Casimir bounds for Mn₆ as a triangular antiprism

All 6 sites are Mn³⁺ (s = 2). H = Σ J Sᵢ·Sⱼ over 12 bonds (model values, cm⁻¹):
J = 10 on 1–2, 1–3, 2–3, 4–5, 4–6, 5–6
J = −8 on 1–4, 1–5, 2–5, 2–6, 3–4, 3–6
Bound E₀, the lowest of its 15,625 energies, by splitting H into solvable pieces.

Bounds are rounded outwards (lower ones down, upper ones up). Gaps, the slack and its shares come from the printed numbers.

If H is a sum of pieces, E₀ is at least the sum of their lowest eigenvalues. S(A) sums the spins on the sites A, so S(A)² = Σ s(s+1) + 2Σ Sᵢ·Sⱼ. Two such spins of sizes a and b, coupled to c (written a ⊗ b → c), have S(A)·S(B) = [c(c+1) − a(a+1) − b(b+1)]/2. Images are under the 12 symmetries generated by (2 3)(4 5), (1 2)(4 6) and (1 4 3 6 2 5).

Minimizing each bond, E₀ ≥ −6×10×2×(2 + 1) − 6×8×2×2 = −552. That would need S₁·S(2,3) = −2×6 = −12, below its minimum −10.

A star is a site with some of its neighbours. A linear program shares the couplings among stars:
  5 S₁·S(2,3) ≥ −5×2×(4 + 1) = −50; likewise S₂·S(1,3), S₃·S(1,2), S₄·S(5,6), S₅·S(4,6) and S₆·S(4,5)
  −8 S₁·S₄ ≥ −8×2×2 = −32; likewise S₁·S₅, S₂·S₅, S₂·S₆, S₃·S₄ and S₃·S₆
Pairs in several pieces get their full J: 2×5 = 10 on 1–2 (and pairs equivalent by symmetry). So E₀ ≥ −6×50 − 6×32 = −492. No weights do better: ⟨Sᵢ·Sⱼ⟩ = −5 on 1–2, 1–3, 2–3, 4–5, 4–6, 5–6; 4 on 1–4, 1–5, 2–5, 2–6, 3–4, 3–6 obeys all such inequalities at this energy. But it makes S(1,2,3)² = 18 + 2×(−3×5) = −12, below its minimum 0.

Adding triangles:
  5 S(1,2,3)² ≥ 0; likewise S(4,5,6)²
  −8 S₁·S₄ ≥ −8×2×2 = −32; likewise S₁·S₅, S₂·S₅, S₂·S₆, S₃·S₄ and S₃·S₆
Subtract the squares' s(s+1) terms, 30×6 = 180. So E₀ ≥ −6×32 − 180 = −372. Bicliques such as S(1,6)·S(2,3,4,5) gain nothing.

S(A)², S(B)² and S(A)·S(B) commute, so mixed pieces are solvable too, bonded or not:
  −4 S₁·S(4,5) + 2 S(4,5)² is least at 2 ⊗ 2 → 4: −4×4 + 2×6 = −4 [6 images]
  3 S(1,2,3)² ≥ 0; likewise S(4,5,6)²
Pairs in several pieces get their full J: 6 + 4 = 10 on 1–2; −2×4 = −8 on 1–4 (and pairs equivalent by symmetry). Subtract the squares' s(s+1) terms, 42×6 = 252. So E₀ ≥ −6×4 − 252 = −276.

Any state's mean energy bounds E₀ from above. A collinear state with 3, 4 down frustrates 1–2, 1–4, 3–6, 5–6 and gives −4×40 − 4×32 + 2×32 + 2×40 = −144. In a coupled state Sᵢ acts as gᵢS(A) (projection theorem), with g = 1 at first. Joining A to B adds the energy K times the product S(A)·S(B), where K = Σ J gᵢgⱼ over the bonds between them:
  S₄ with S₅, 2 ⊗ 2 → 2: product (6 − 6 − 6)/2 = −3, K = 10, energy −30; g scales by 1/2 and 1/2.
  S₁ with S(4,5), 2 ⊗ 2 → 4: product (20 − 6 − 6)/2 = 4, K = −2×8×(1/2) = −8, energy −32; g scales by 1/2 and 1/2.
  S₂ with S₃, 2 ⊗ 2 → 2: product (6 − 6 − 6)/2 = −3, K = 10, energy −30; g scales by 1/2 and 1/2.
  S(1,4,5) with S(2,3), 4 ⊗ 2 → 2: product (6 − 20 − 6)/2 = −10, K = 2×10×(1/2)×(1/2) − 2×8×(1/4)×(1/2) = 3, energy −30; g scales by (20 − 10)/6 = 5/3 and −2/3.
  S(1…5) with S₆, 2 ⊗ 2 → 0: product (0 − 6 − 6)/2 = −6, K = −2×8×(−1/3) + 2×10×(5/12) = 41/3, energy −82.
So E₀ ≤ −3×30 − 32 − 82 = −204, with S = 0.

method | certified E₀ | relative gap to −252.91
12 bonds | ≥ −552.00 | 118%
+ 66 stars | ≥ −492.00 | 95%
+ 8 triangles | ≥ −372.00 | 47%
+ 30 bicliques | ≥ −372.00 | 47%
8 pieces as above | ≥ −276.00 | 9.1%
SDP, ⟨O†O⟩ ≥ 0 for O linear in the spins (3 moments, <0.1 s) | ≥ −324.01 | 28%
SDP, O quadratic (20 moments, <0.1 s) | ≥ −262.86 | 3.9%
collinear | ≤ −144.00 | 43%
coupled | ≤ −204.00 | 19%
diagonalization (blocks ≤ 295, 0.1 s) | −252.92 to −252.91 | 0

Uncertified ⟨Sᵢ·Sⱼ⟩, averaged over images, in the ground state (coupled state in brackets): −2.69 (−2.67) on 1–2, 1.91 (0.92) on 1–4. The last split's slack, −252.91 + 276 = 23.09, divides among its pieces by how far their means in that state (from unrounded correlations) exceed their minima:
piece | mean | minimum | share with images
−4 S₁·S(4,5) + 2 S(4,5)² | −2.04 | −4 | 51%
3 S(1,2,3)² | 5.67 | 0 | 49%

Diagonalization finds S = 0 for the ground state. It puts other total spins, led by 1, above −248.12, so at least 4.79 cm⁻¹ higher.